Sturmian bounds for H₁₁¹⁰⁺ as a capped pentagonal antiprism

Nuclei 1–5 (charge 1) are at height z = 0.4, 0.68 from the z axis, at azimuths 0°, 72°, …, 288°; nuclei 6–10 (charge 1) are at height z = −0.4, 0.68 from the z axis, at azimuths 36°, 108°, …, 324°; nucleus 11 (charge 1) is at (0,0,1.2). They are held fixed. An electron in ℝ³, at distances r₁, …, r₁₁ from them, has H = −½Δ − 1/r₁ − … − 1/r₁₁ in atomic units. We enclose its ground energy E.

Bounds are rounded outwards (lower ones down, upper ones up), and the ratios Mv/v up for E's lower bound and down for its upper one. Gaps and percentages of −E come from the printed bounds.

The point group C₅v makes the sites within {1–5} and {6–10} equivalent. The table gives the distances Rᵢⱼ, the potential of the other charges Zⱼ, and ⟨H⟩ (rounded up) in each nucleus's own 1s orbital. Distances, overlaps and matrices are shown rounded, but used unrounded.
site | to 1–5 | to 6–10 | to 11 | Σ Zⱼ/Rᵢⱼ | 1s energy
1 | 0.799 (×2), 1.29 (×2) | 0.904 (×2), 1.36 (×2), 1.58 | 1.05 | 9.32 | −7.41
6 | 0.904 (×2), 1.36 (×2), 1.58 | 0.799 (×2), 1.29 (×2) | 1.74 | 8.94 | −7.22
11 | 1.05 (×5) | 1.74 (×5) | – | 7.64 | −6.69
Site 1 gives E ≤ −7.41, and merging all 11 units of charge gives E ≥ −60.5.

In the inner product of −½Δ + k²/2, k/rᵢ = Σₙ Pᵢₙ/n, where Pᵢₙ projects on the n² Sturmians of shell n about site i (hydrogen orbitals, all with exponent k). So H ≥ −k²/2 exactly when K = Σ ZᵢPᵢₙ/n is at most k (Birman–Schwinger). Past shell N, replacing 1/n by 1/(N+1) raises K and gives a lower bound on E, while replacing it by 0 gives an upper bound. As Σₙ Pᵢₙ = 1, either leaves a finite matrix.

For N = 1, K ≤ 5.5 + ½Σ ZᵢPᵢ₁, and that sum's nonzero eigenvalues are those of Mᵢⱼ = S(Rᵢⱼ)Zⱼ, with the overlap S(R) = (1+kR)e^(−kR). For a positive v, the top one lies between the least and greatest (Mv)ᵢ/vᵢ (Collatz–Wielandt). At k = 6.2, S(0.799) = 0.042, S(0.904) = 0.024, S(1.05) = 0.011, S(1.29) = 0.0030, S(1.36) = 0.0021, S(1.58) = 0.00061 and the rest are under 0.0005. Here are M, with its columns summed over equivalent sites, and a v:
M | 1–5 | 6–10 | 11 | v | Mv/v
1 | 1.090 | 0.053 | 0.011 | 1 | 1.155
6 | 0.053 | 1.090 | <0.001 | 1 | 1.144
11 | 0.056 | 0.001 | 1 | 1 | 1.058
So K ≤ 5.5 + 1.155/2 ≤ 6.2, and E ≥ −19.22.
For the upper bound, K ≥ Σ ZᵢPᵢ₁. At k = 2.8, S(0.799) = 0.345, S(0.904) = 0.281, S(1.05) = 0.208, S(1.29) = 0.124, S(1.36) = 0.107, S(1.58) = 0.065 and S(1.74) = 0.045. Here are M, with its columns summed over equivalent sites, and a v:
M | 1–5 | 6–10 | 11 | v | Mv/v
1 | 1.938 | 0.841 | 0.208 | 2 | 2.882
6 | 0.841 | 1.938 | 0.045 | 2 | 2.801
11 | 1.042 | 0.226 | 1 | 1 | 3.534
So K reaches 2.801 ≥ 2.8, and E ≤ −3.92.

More shells, with k tuned, give these bounds in interval arithmetic. Only functions invariant under C₅v are needed, as the ground state is positive.
N | functions | tail 11/(N+1) | lower | upper | gap/(−E) | time
1 | 3 | 11/2 | −18.5 | −3.9 | 136% | 30 ms
2 | 11 | 11/3 | −11.9 | −7.0 | 46% | 30 ms
3 | 26 | 11/4 | −10.9 | −9.4 | 14% | 30 ms
4 | 50 | 11/5 | −10.77 | −10.48 | 2.7% | 30 ms
6 | 134 | 11/7 | −10.742 | −10.711 | 0.29% | 50 ms
8 | 282 | 11/9 | −10.736 | −10.723 | 0.12% | 0.1 s
12 | 837 | 11/13 | −10.7327 | −10.7284 | 0.040% | 0.8 s
16 | 1856 | 11/17 | −10.7319 | −10.7300 | 0.018% | 4.8 s
From N = 8 to 16 the gap falls like N^−2.8. The upper bound passes site 1's −7.41 by N = 3. An uncertified Ritz calculation in 509 Gaussians gives −10.7309.

A cut only misprices the weight beyond it. Here, uncertified, are the N = 16 trial state's weights ⟨Pᵢₙ⟩ in percent, the Gaussians' ⟨1/rᵢ⟩ = −∂E/∂Zᵢ, and the same derivative of the N = 2 lower bound.
site | n=1 | 2 | 3 | 4 | 5 | 6 | n>6 | ⟨1/rᵢ⟩ | at N=2
1 | 12.1 | 32.2 | 36.3 | 15.9 | 2.4 | 0.5 | 0.6 | 1.23 | 1.59
6 | 8.8 | 27.5 | 37.5 | 20.9 | 4.1 | 0.5 | 0.7 | 1.13 | 1.53
11 | 2.8 | 14.2 | 33.5 | 33.7 | 12.9 | 1.8 | 1.1 | 0.888 | 1.28
So ⟨−½Δ⟩ ≈ −10.73 + 5×1.23 + 5×1.13 + 0.888 ≈ 2.0. Cutting only some sites from 12 shells to 2 drops the lower bound from −10.74 to −11.18 for {6–10} (4.1% of −E), −11.05 for {1–5} (2.9%) and −10.89 for {11} (1.4%).

Taking one nucleus away, with the others fixed, releases its repulsion less the rise in E:
removed | N | new E | repulsion lost | net energy released
1 | 8 | [−9.618, −9.606] | [9.3177, 9.3178] | [8.191, 8.206]
6 | 8 | [−9.698, −9.686] | [8.9405, 8.9406] | [7.894, 7.909]
11 | 16 | [−9.8873, −9.8856] | [7.6381, 7.6382] | [6.7918, 6.7955]
Losing nucleus 1 provably releases most among these.